Order of two Bloch levels at X in a square lattice with plane group p4

A particle in the infinite continuum has H = −∇² + V, with

V = −0.3 C₁ + 0.5 C₂ + 0.1 C₃
C₁ = cos x + cos y
C₂ = cos x cos y
C₃ = cos(3x + y) + cos(x − 3y)

Lengths are in units of a/2π and energies of (2πħ/a)²/2m, for a square of side a. Reciprocal vectors G = (h, j) have integer entries, and |G|² = h² + j².

At Bloch vector k = (1/2, 0), sector A is even under (x, y) → (−x, −y). Sector B is odd under (−x, −y). Bound their lowest levels, E_A and E_B, and Δ = E_B − E_A.

Bounds are rounded outwards (lower ones down, upper ones up), and each term in a sum's upper bound is rounded up. Percentages, and bounds on Δ for this V, come from the printed numbers.

Term by term V ≥ −(0.3×2 + 0.5×1 + 0.1×2) = −1.3, and subdividing the cell proves V ≥ v = −0.701.

Sector A has symmetrized waves of kinetic energy 0.25, 1.25, 1.25, …, of which ten are needed.

function | kinetic energy t | mean square
f₁ = cos(x/2) | 0.25 | 1/2
f₂ = cos(x/2 + y) | 1.25 | 1/2
f₃ = cos(x/2 − y) | 1.25 | 1/2
f₄ = cos(3x/2) | 2.25 | 1/2
f₅ = cos(3x/2 + y) | 3.25 | 1/2
f₆ = cos(3x/2 − y) | 3.25 | 1/2
f₇ = cos(5x/2 + y) | 7.25 | 1/2
f₈ = cos(x/2 − 3y) | 9.25 | 1/2
f₉ = cos(3x/2 − 3y) | 11.25 | 1/2
f₁₀ = cos(7x/2 + y) | 13.25 | 1/2

C₁f₁ = (1/2) f₁ + (1/2) f₂ + (1/2) f₃ + (1/2) f₄
C₂f₁ = (1/4) f₂ + (1/4) f₃ + (1/4) f₅ + (1/4) f₆
C₃f₁ = (1/2) f₇ + (1/2) f₈ + (1/2) f₉ + (1/2) f₁₀
Vf₁ = −0.15 f₁ − 0.025 f₂ − 0.025 f₃ − 0.15 f₄ + 0.125 f₅ + 0.125 f₆ + 0.05 f₇ + 0.05 f₈ + 0.05 f₉ + 0.05 f₁₀

So f₁ has energy θ = 0.25 − 0.15 = 0.1, and squared couplings (after normalization) w₂ = 0.025² = 0.000625, w₃ = 0.025² = 0.000625, w₄ = 0.15² = 0.0225, w₅ = 0.125² = 0.015625, w₆ = 0.125² = 0.015625, w₇ = 0.05² = 0.0025, w₈ = 0.05² = 0.0025, w₉ = 0.05² = 0.0025 and w₁₀ = 0.05² = 0.0025. Orthogonal to f₁, H ≥ t + v ≥ 1.25 − 0.701 = 0.549. By the Schur complement, any E below 0.549 with Σ w/(t + v − E) ≤ θ − E is a lower bound. At E = 0.068 the sum is 0.00125/0.481 + 0.0225/1.481 + 0.03125/2.481 + 0.0025/6.481 + 0.0025/8.481 + 0.0025/10.481 + 0.0025/12.481 ≤ 0.0026 + 0.0152 + 0.0126 + 0.0004 + 0.0003 + 0.0003 + 0.0003 = 0.0317, and θ − E = 0.032, so E_A ≥ 0.068. Temple's inequality, with variance Σw = 0.065 and the second level at least 0.549, gives 0.1 − 0.065/0.449 ≥ −0.045. V averages 0 in f₄, so f₁ + u f₄ has energy (0.1 − 0.3 u + 2.25 u²)/(1 + u²), and u = 0.069 gives E_A ≤ 0.090.

Sector B starts at t = 0.25, 1.25, 1.25, …, of which ten are needed.

function | t | mean square
g₁ = sin(x/2) | 0.25 | 1/2
g₂ = sin(x/2 + y) | 1.25 | 1/2
g₃ = sin(x/2 − y) | 1.25 | 1/2
g₄ = sin(3x/2) | 2.25 | 1/2
g₅ = sin(3x/2 + y) | 3.25 | 1/2
g₆ = sin(3x/2 − y) | 3.25 | 1/2
g₇ = sin(5x/2 + y) | 7.25 | 1/2
g₈ = sin(x/2 − 3y) | 9.25 | 1/2
g₉ = sin(3x/2 − 3y) | 11.25 | 1/2
g₁₀ = sin(7x/2 + y) | 13.25 | 1/2

C₁g₁ = −(1/2) g₁ + (1/2) g₂ + (1/2) g₃ + (1/2) g₄
C₂g₁ = −(1/4) g₂ − (1/4) g₃ + (1/4) g₅ + (1/4) g₆
C₃g₁ = −(1/2) g₇ − (1/2) g₈ + (1/2) g₉ + (1/2) g₁₀
Vg₁ = 0.15 g₁ − 0.275 g₂ − 0.275 g₃ − 0.15 g₄ + 0.125 g₅ + 0.125 g₆ − 0.05 g₇ − 0.05 g₈ + 0.05 g₉ + 0.05 g₁₀

Here θ = 0.25 + 0.15 = 0.4, and w₂ = 0.275² = 0.075625, w₃ = 0.275² = 0.075625, w₄ = 0.15² = 0.0225, w₅ = 0.125² = 0.015625, w₆ = 0.125² = 0.015625, w₇ = 0.05² = 0.0025, w₈ = 0.05² = 0.0025, w₉ = 0.05² = 0.0025 and w₁₀ = 0.05² = 0.0025. E must stay below 1.25 − 0.701 = 0.549. At E = 0.05 the sum is 0.15125/0.499 + 0.0225/1.499 + 0.03125/2.499 + 0.0025/6.499 + 0.0025/8.499 + 0.0025/10.499 + 0.0025/12.499 ≤ 0.304 + 0.016 + 0.013 + 0.001 + 0.001 + 0.001 + 0.001 = 0.337, and θ − E = 0.35, so E_B ≥ 0.05. Temple's inequality, with variance Σw = 0.215, gives 0.4 − 0.215/0.149 ≥ −1.05. V averages 0 in g₂, so g₁ + u g₂ has energy (0.4 − 0.55 u + 1.25 u²)/(1 + u²), and u = 0.3 gives E_B ≤ 0.32.

So far −0.04 ≤ Δ ≤ 0.252, which leaves the order open. Now let P project on a sector's n functions of least kinetic energy, listed above or not. Ritz's upper bound ignores the rest. Schur's lower bound keeps the couplings to them, but lowers V to −0.701 among them. Aronszajn's lowers W = V + 0.701 ≥ 0 to WP(PWP)⁻¹PW, and also bounds the second level, which Temple's inequality needs.

sector | n | Ritz (upper) | Schur | Aronszajn | Temple | (upper − best lower)/splitting | time
A | 1 | 0.100 | 0.068 | 0.070 | −0.045 | 17% | 3 ms
A | 3 | 0.099 | 0.071 | 0.073 | 0.034 | 15% | 3 ms
A | 8 | 0.0808 | 0.0793 | 0.0793 | 0.0683 | 0.85% | 3 ms
A | 19 | 0.07963 | 0.07940 | 0.07940 | 0.07686 | 0.13% | 5 ms
A | 43 | 0.07941672 | 0.07941670 | 0.07941670 | 0.07941622 | 1.1×10⁻⁵% | 5 ms
B | 1 | 0.40 | 0.06 | 0.13 | −1.05 | 154% | 6 ms
B | 3 | 0.267 | 0.250 | 0.250 | 0.213 | 9.7% | 4 ms
B | 8 | 0.2565 | 0.2547 | 0.2547 | 0.2408 | 1.0% | 4 ms
B | 19 | 0.25508 | 0.25485 | 0.25485 | 0.25166 | 0.13% | 5 ms
B | 43 | 0.25486521 | 0.25486518 | 0.25486518 | 0.25486439 | 1.7×10⁻⁵% | 11 ms

Hence 0.17544846 ≤ Δ ≤ 0.17544851, and A is lower. Among all the levels at this k (uncertified), E_A is band 1 and E_B is band 2.

First-order perturbation theory gives Δ = 0.3. Second order gives 0.1 − 0.00125/1 − 0.0225/2 − 0.03125/3 − 0.0025/7 − 0.0025/9 − 0.0025/11 − 0.0025/13 ≈ 0.0760 for A, which is provably too low, by about 1.9% of |Δ|. For B it gives 0.4 − 0.15125/1 − 0.0225/2 − 0.03125/3 − 0.0025/7 − 0.0025/9 − 0.0025/11 − 0.0025/13 ≈ 0.2260, which is provably too low, by about 16% of |Δ|.

With λV in place of V, the two unrounded second-order sums predict Δ ≈ 0.3 λ − 0.15 λ².

λ | predicted | certified Δ
−1 | −0.450 | [−0.444, −0.443]
0.25 | 0.0656 | [0.0659, 0.0660]
0.5 | 0.113 | [0.115, 0.116]
1 | 0.150 | [0.175, 0.176]
2 | 0 | [0.208, 0.209]
4 | −1.20 | [0.159, 0.160]